Casimir bounds for Cr₉V as a ring of 10

Sites 1…9 are Cr³⁺ (s = 3/2); site 10 is V⁴⁺ (s = 1/2). H = Σ J Sᵢ·Sⱼ over 10 bonds (model values, cm⁻¹):
J = 12 on 1–2, 2–3, 3–4, 4–5, 5–6, 6–7, 7–8, 8–9
J = 2 on 1–10, 9–10
Bound E₀, the lowest of its 524,288 energies, by splitting H into solvable pieces.

Bounds are rounded outwards (lower ones down, upper ones up). Gaps, the slack and its shares come from the printed numbers.

If H is a sum of pieces, E₀ is at least the sum of their lowest eigenvalues. S(A) sums the spins on the sites A, so S(A)² = Σ s(s+1) + 2Σ Sᵢ·Sⱼ. Two such spins of sizes a and b, coupled to c (written a ⊗ b → c), have S(A)·S(B) = [c(c+1) − a(a+1) − b(b+1)]/2. Images are under (1 9)(2 8)(3 7)(4 6).

Minimizing each bond, E₀ ≥ −8×12×(3/2)×(3/2 + 1) − 2×2×(1/2)×(3/2 + 1) = −365. That would need S₂·S(1,3) = −2×3.75 = −7.5, below its minimum −6.

A star is a site with some of its neighbours. A linear program shares the couplings among stars:
  12 S₂·S(1,3) ≥ −12×(3/2)×(3 + 1) = −72; likewise S₈·S(7,9)
  12 S₄·S(3,5) ≥ −12×(3/2)×(3 + 1) = −72; likewise S₆·S(5,7)
  2 S₁₀·S(1,9) ≥ −2×(1/2)×(3 + 1) = −4
So E₀ ≥ −2×72 − 2×72 − 4 = −292.

Any state's mean energy bounds E₀ from above. A collinear state with 2, 4, 6, 8, 10 down satisfies every bond and gives −8×27 − 2×1.5 = −219. In a coupled state Sᵢ acts as gᵢS(A) (projection theorem), with g = 1 at first. Joining A to B adds the energy K times the product S(A)·S(B), where K = Σ J gᵢgⱼ over the bonds between them:
  Align S(2,10) to 2: g = 1/4 for s = 1/2 and 3/4 for s = 3/2.
  Align S(7,9) to 3: g = 1/2.
  S(7,9) with S₈, 3 ⊗ 3/2 → 3/2: product (3.75 − 12 − 3.75)/2 = −6, K = 2×12×(1/2) = 12, energy −72; g scales by (12 − 6)/3.75 = 8/5 and −3/5.
  S₅ with S(7,8,9), 3/2 ⊗ 3/2 → 3: product (12 − 3.75 − 3.75)/2 = 2.25, K = 0, energy 0; g scales by 1/2 and 1/2.
  S(5,7,8,9) with S₆, 3 ⊗ 3/2 → 3/2: product (3.75 − 12 − 3.75)/2 = −6, K = 12×(1/2) + 12×(2/5) = 10.8, energy −64.8; g scales by (12 − 6)/3.75 = 8/5 and −3/5.
  S₃ with S(5…9), 3/2 ⊗ 3/2 → 3: product (12 − 3.75 − 3.75)/2 = 2.25, K = 0, energy 0; g scales by 1/2 and 1/2.
  S(3,5…9) with S₄, 3 ⊗ 3/2 → 3/2: product (3.75 − 12 − 3.75)/2 = −6, K = 12×(1/2) + 12×(2/5) = 10.8, energy −64.8; g scales by (12 − 6)/3.75 = 8/5 and −3/5.
  S₁ with S(3…9), 3/2 ⊗ 3/2 → 3: product (12 − 3.75 − 3.75)/2 = 2.25, K = 0, energy 0; g scales by 1/2 and 1/2.
  S(1,3…9) with S(2,10), 3 ⊗ 2 → 1: product (2 − 12 − 6)/2 = −8, K = 12×(1/2)×(3/4) + 2×(1/4)×(1/2) + 12×(2/5)×(3/4) + 2×(1/4)×(32/125) = 8.478, energy −67.824.
So E₀ ≤ −72 − 2×64.8 − 67.824 = −269.424, with S = 1.

method | certified E₀ | relative gap to −280.18
10 bonds | ≥ −365.00 | 30%
+ 10 stars | ≥ −292.00 | 4.2%
+ mixtures of S(A)², S(B)², S(A)·S(B) (2 s) | ≥ −292.00 | 4.2%
SDP, ⟨O†O⟩ ≥ 0 for O linear in the spins (25 moments, <0.1 s) | ≥ −366.71 | 31%
SDP, O quadratic (535 moments, 1 s) | ≥ −281.94 | 0.63%
collinear | ≤ −219.00 | 22%
coupled | ≤ −269.42 | 3.8%
matrix-product state (80 multiplets kept, S = 1, 2 s) | ≤ −280.18 | 0

Uncertified ⟨Sᵢ·Sⱼ⟩, averaged over images, in the matrix-product state (coupled state in brackets): −3.13 (−3.00) on 1–2, −0.87 (−0.76) on 1–10, −2.72 (−2.70) on 2–3, −2.86 (−2.70) on 3–4, −2.81 (−2.70) on 4–5. The last split's slack, −280.18 + 292 = 11.82, divides among its pieces by how far their means in that state (from unrounded correlations) exceed their minima:
piece | mean | minimum | share with images
12 S₄·S(3,5) | −68.14 | −72 | 65%
12 S₂·S(1,3) | −70.2 | −72 | 30%
2 S₁₀·S(1,9) | −3.49 | −4 | 4%
Rounding makes the shares total 99%.